Temple and Lehmann bounds for the logarithmic potential for charmonium in the s wave

In the continuum in three dimensions, H = −0.625∇² + V(r), in GeV and GeV⁻¹, for two quarks of mass 1.6, with V(r) = 0.75 ln r. Bound the lowest level E with ℓ = 0, using N-term polynomials in r times r e^(−0.8r) or in r² times r e^(−0.2r²) as reduced radial functions. Errors are relative to the kinetic energy.

Bounds are rounded outwards (lower ones down, upper ones up), and Temple's parameter ρ is rounded down. Errors and the gap come from the printed numbers.

Temple's bound, E ≥ ⟨H⟩ − σ²/(ρ − ⟨H⟩) with σ² = ⟨H²⟩ − ⟨H⟩², follows from (H − E)(H − ρ) ≥ 0. It needs a ρ above ⟨H⟩ and no higher than the rest of this sector's spectrum. Interval arithmetic shows V ≥ 1.4618 − 1.9375/r. That Coulomb potential, a constant plus 0.625[−b/r] with b = 3.1, adds 0.625[−b²/(2n + 2)²] to that constant for n nodes. It therefore has its second level at 1.4618 + 0.625[−(3.1/4)²] ≈ 1.0864, so take ρ = 1.08. For reference, node counting gives 0.714878616 < E < 0.714878617, with a kinetic energy near 0.375. The tables give the N-term Ritz upper bound, that state's variance and Temple bound, and Lehmann's lower bound. Brackets give errors from the middle of the node count's interval.

For u = r e^(−0.8r), Hu/u = 1/r − 0.4 + 0.75 ln r. ⟨1/r⟩ = 4/5 = 0.8 and ⟨ln r⟩ ≈ 0.452781, so ⟨H⟩ ≈ 0.739586. The square is 1/r² − 0.8/r + 0.16 + 0.5625 ln²(r) + 1.5 ln(r)/r − 0.6 ln r, so ⟨H²⟩ ≈ 1.28000 − 0.64000 + 0.16000 + 0.33747 − 0.05666 − 0.27167 ≈ 0.80914 and σ² ≈ 0.26215. Temple subtracts 0.26215/0.34041 ≈ 0.7701.
With u normalized and ru added, the matrices of 1, H and H² are S ≈ [[1, 1.875], [1.875, 4.6875]], H ≈ [[0.739586, 1.35547], [1.35547, 4.26759]] and G ≈ [[0.809137, 0.620908], [0.620908, 4.82303]]. From the unrounded entries, Ritz's equation is λ² − 2.26250λ + 1.12550 ≈ 0. Lehmann's bound, the best Temple bound in the span, is the root below ρ of det(G − ρH − λ(H − ρS)), here λ² − 6.81015λ + 3.98740 ≈ 0.
N | Ritz | its σ² | its Temple bound | Lehmann
1 | 0.740 (6.7%) | 0.262 | −0.031 (199%) | −0.031 (199%)
2 | 0.739 (6.4%) | 0.208 | 0.129 (156%) | 0.646 (18%)
3 | 0.7194 (1.2%) | 0.0324 | 0.629 (23%) | 0.701 (3.7%)
4 | 0.71510 (0.059%) | 0.000934 | 0.7125 (0.63%) | 0.71411 (0.20%)
6 | 0.714892 (0.0036%) | 0.0000970 | 0.71462 (0.069%) | 0.71469 (0.050%)
8 | 0.71487925 (0.00017%) | 0.000160 | 0.71444 (0.12%) | 0.71471 (0.045%)
At N = 8 (0.1 s), the Ritz state's innermost 1% of probability carries 98% of σ², and its outermost 1% carries under 1%. The node count's ρ = 1.317 would take Lehmann's bound to 0.714813 (0.017%).

For u = r e^(−0.2r²), Hu/u = 0.75 − 0.1r² + 0.75 ln r. ⟨r²⟩ = 15/4 = 3.75 and ⟨ln r⟩ ≈ 0.4763904, so ⟨H⟩ ≈ 0.7322928. The square is 0.5625 − 0.15r² + 0.01r⁴ + 0.5625 ln²(r) + 1.125 ln r − 0.15r² ln r, so ⟨H²⟩ ≈ 0.56250000 − 0.56250000 + 0.23437500 + 0.25911468 + 0.53593915 − 0.45546957 ≈ 0.5739593 and σ² ≈ 0.037707. Temple subtracts 0.037707/0.34771 ≈ 0.1084.
Adding r²u gives S ≈ [[1, 3.75], [3.75, 23.4375]], H ≈ [[0.732293, 2.7461], [2.7461, 24.1944]] and G ≈ [[0.573959, 2.15235], [2.15235, 29.6094]]. From the unrounded entries, Ritz's equation is λ² − 2.21459λ + 1.08547 ≈ 0. Lehmann's is λ² − 2.35523λ + 1.08012 ≈ 0.
N | Ritz | its σ² | its Temple bound | Lehmann
1 | 0.7323 (4.6%) | 0.0377 | 0.623 (25%) | 0.623 (25%)
2 | 0.7323 (4.6%) | 0.0377 | 0.623 (25%) | 0.623 (25%)
3 | 0.7184 (0.94%) | 0.0172 | 0.670 (12%) | 0.675 (11%)
4 | 0.7178 (0.78%) | 0.0152 | 0.675 (11%) | 0.678 (9.8%)
6 | 0.7159 (0.27%) | 0.00869 | 0.692 (6.1%) | 0.693 (5.8%)
8 | 0.71537 (0.13%) | 0.00580 | 0.699 (4.2%) | 0.700 (4.0%)
At N = 8 (0.5 s), the Ritz state's innermost 1% of probability carries 56% of σ², and its outermost 1% carries 3%.

With ρ = 1.08, the tables give at best 0.71471 ≤ E ≤ 0.71487925, a gap of 0.045%.